Temple and Schur bounds for Fe₄ as a sulfide-bridged cubane

All 4 sites are Fe²⁺ (s = 2). H = Σ J Sᵢ·Sⱼ over 6 bonds (model values, cm⁻¹):
J = 150 on 1–3
J = 130 on 2–3
J = 100 on 1–2
J = 50 on 1–4, 2–4, 3–4
Bound E(S), the lowest energy of total spin S, and find the ground state's spin.

Bounds are rounded outwards (lower ones down, upper ones up), and the squared elements w and the terms of Schur's sum are rounded up. Errors and differences come from the printed numbers.

With S(…) summing spins, H is H₀ = 100 S₁·S₂ + 130 S(1,2)·S₃ + 50 S(1,2,3)·S₄ plus V = 20 S₁·S₃. If S(1,2) and S(1,2,3) have spins a and b, H₀ has Kambe's levels ε = −15 a(a+1) + 40 b(b+1) + 25 S(S+1) − 1140. Also 20 S₁·S₃ ≥ −20×2×(2 + 1) = −120.

By Weyl, a sector's nth level is at least its nth ε − 120; ρ is this bound for n = 2. Its first Kambe state has ⟨H⟩ = η ≥ E, where each bond of V adds J × projection factors × the dot product of the groups it joins. V's squared elements w to other states follow from 6j symbols, and only nonzero ones are listed. Temple gives E ≥ η − Σw/(ρ − η) if η < ρ. The Schur complement gives E ≥ L if L < ρ and Σ w/(ε − 120 − L) ≤ η − L.

S = 0, 5 multiplets: (a, b) = (4, 2) at ε = −1200, (3, 2) at −1080, (2, 2) at −990, (1, 2) at −930, …
  η = −1200 + 20×(1/2)×(−10) = −1300, and ρ = −1200.
  To (3, 2) at −1080: w = 20²×9/7 < 514.3
  Temple: E ≥ −1300 − 514.3/100 ≥ −1305.15.
  Schur: L = −1304.91 works, as 514.3/104.91 ≤ 4.903 ≤ 4.91.

S = 1, 12 multiplets: (a, b) = (3, 1) at ε = −1190, (4, 2) at −1150, (2, 1) at −1100, (1, 1) at −1040, …
  η = −1190 + 20×(1/2)×(−8) = −1270, and ρ = −1270.
  To (2, 1) at −1100: w = 20²×8/5 = 640
  Temple fails, as η ≥ ρ.
  Schur: L = −1280.57 works, as 640/60.57 ≤ 10.567 ≤ 10.57.

Diagonalization certifies −1303.2699 ≤ E(0) ≤ −1303.2698. Errors from that upper end, relative to η − E ≈ −1300 + 1303.2698 = 3.2698, with Schur and Ritz keeping the lowest Kambe states exactly:
  Weyl: ≥ −1320 (512%)
  Temple: ≥ −1305.15 (58%)
  1 state: ≥ −1304.91 (50%), ≤ −1300 (100%)
  2 states: ≥ −1303.323 (1.6%), ≤ −1303.15 (3.7%)
  3 states: ≥ −1303.2713 (0.046%), ≤ −1303.2662 (0.11%)
Second-order perturbation theory, −1300 − 514.3/120 ≈ −1304.29, is too low by 31% of η − E.

For other spins Weyl gives E(2) ≥ −1210 from (3, 1), E(3) ≥ −1060 from (3, 1), E(4) ≥ −820 from (4, 2), and no less for the rest. So S = 0 is lowest, by between −1280.57 + 1303.2698 = 22.6998 and −1270 + 1303.2699 = 33.2699 cm⁻¹.